7 repelling beads joined by 10 springs

Classical beads a to g move in three dimensions. Each of the springs ab, ad, bc, bd, bg, cd, ce, cg, ef, fg has the energy r²/2, and each of the 21 pairs of beads adds 1/r², r being their distance. Springs can cross. Enclose the lowest energy E₀.

Bounds are rounded outwards (lower ones down, upper ones up), the best c down, and energies in other dimensions up. Gaps come from the printed bounds.

For any w > 0, 1/r² ≥ m(w) − wr²/2 with m = √(2w), and equality at w = 2/r⁴. Giving each pair a weight w leaves Σ m(w) plus a quadratic form in the positions, with the matrix Ω = L − L(w), where L is the springs' graph Laplacian and L(w) that of the weights. So Ω ⪰ 0 proves E₀ ≥ Σ m(w).

Equal weights. The degrees are 2, 4, 4, 3, 2, 2, 3, and det(λ − L) = λ(λ² − 8λ + 14)(λ⁴ − 12λ³ + 49λ² − 78λ + 38). Its lowest nonzero root, 0.8642, must cover the eigenvalue 7w of L(w), so w = 0.1234 (rounded down) and E₀ ≥ 10.43.

Paths. There are 10, 8, 3 pairs at graph distances D = 1, 2, 3. Try w = c/D⁴. By Cauchy–Schwarz a pair's r² is at most D times the sum of r² along a shortest path, so it loads each spring there by c/D³, shared equally among such paths. The eight heaviest loads, divided by c, are
ce: 1 + 3/8 + (4/3)/27 = 1.4244
bg: 1 + (5/2)/8 + (4/3)/27 = 1.3619
fg: 1 + 2/8 + (5/3)/27 = 1.3117
cd: 1 + 2/8 + (7/6)/27 = 1.2932
ab: 1 + (3/2)/8 + (3/2)/27 = 1.2431
bc: 1 + (3/2)/8 + (1/2)/27 = 1.206
cg: 1 + (3/2)/8 + (1/3)/27 = 1.1998
ef: 1 + 1/8 + (1/3)/27 = 1.1373
Loads up to 1 keep Ω ⪰ 0, so c ≈ 0.702. The unrounded c gives m ≈ 1.1850, 0.2962, 0.1317 and E₀ ≥ 14.61. Testing Ω directly allows c = 0.7835, for 15.43.

Free weights. E is convex in the Gram matrix of the beads, so its minimum in 6 dimensions is easy to find, and its unrounded distances give the best w, here rounded down.
pairs | D | r | w | m
ab | 1 | 1.269 | 0.771 | 1.2418
ad | 1 | 1.221 | 0.9 | 1.3416
bc | 1 | 1.238 | 0.852 | 1.3054
bd | 1 | 1.184 | 1.01 | 1.4213
bg | 1 | 1.303 | 0.694 | 1.1781
cd | 1 | 1.307 | 0.685 | 1.1705
ce | 1 | 1.353 | 0.596 | 1.0918
cg | 1 | 1.264 | 0.782 | 1.2506
ef | 1 | 1.263 | 0.786 | 1.2538
fg | 1 | 1.307 | 0.684 | 1.1696
ac | 2 | 2.222 | 0.082 | 0.4050
ag | 2 | 2.569 | 0.0458 | 0.3027
be | 2 | 2.490 | 0.052 | 0.3225
bf | 2 | 2.536 | 0.0483 | 0.3108
cf | 2 | 1.896 | 0.154 | 0.5550
de | 2 | 2.606 | 0.0433 | 0.2943
dg | 2 | 2.205 | 0.0845 | 0.4111
eg | 2 | 1.771 | 0.203 | 0.6372
ae | 3 | 3.573 | 0.0122 | 0.1562
af | 3 | 3.794 | 0.00965 | 0.1389
df | 3 | 3.163 | 0.0199 | 0.1995
Ω has the diagonal 0.179, 0.573, 0.849, 0.257, 0.308, 0.298, 0.507, and exact elimination finds only the positive pivots 0.179, 0.280, 0.805, 0.05, 0.009, 0.006. So E₀ ≥ 16.157. Weights of 14 digits (<0.01 s) give 16.171640, and with the best of 150 descents in 3D,
16.171640 ≤ E₀ ≤ 16.171641.

Relative to the upper bound, the gap is 36% with equal weights, 9.7% with paths, 4.6% with the best c and under 0.0001% with free weights. The relaxed optimum spans 2 dimensions (numerically), with Σx² = 11.5, 2.24 along its principal axes. In a ground state the form ½ Σ Ω_ij x_i·x_j of the 14-digit weights can't exceed their gap, 1×10⁻⁶. Past its lowest 3, the eigenvalues of that Ω exceed 0.23, so the squared distances from a plane sum to at most 9×10⁻⁶. In 1D the best found is 20.679.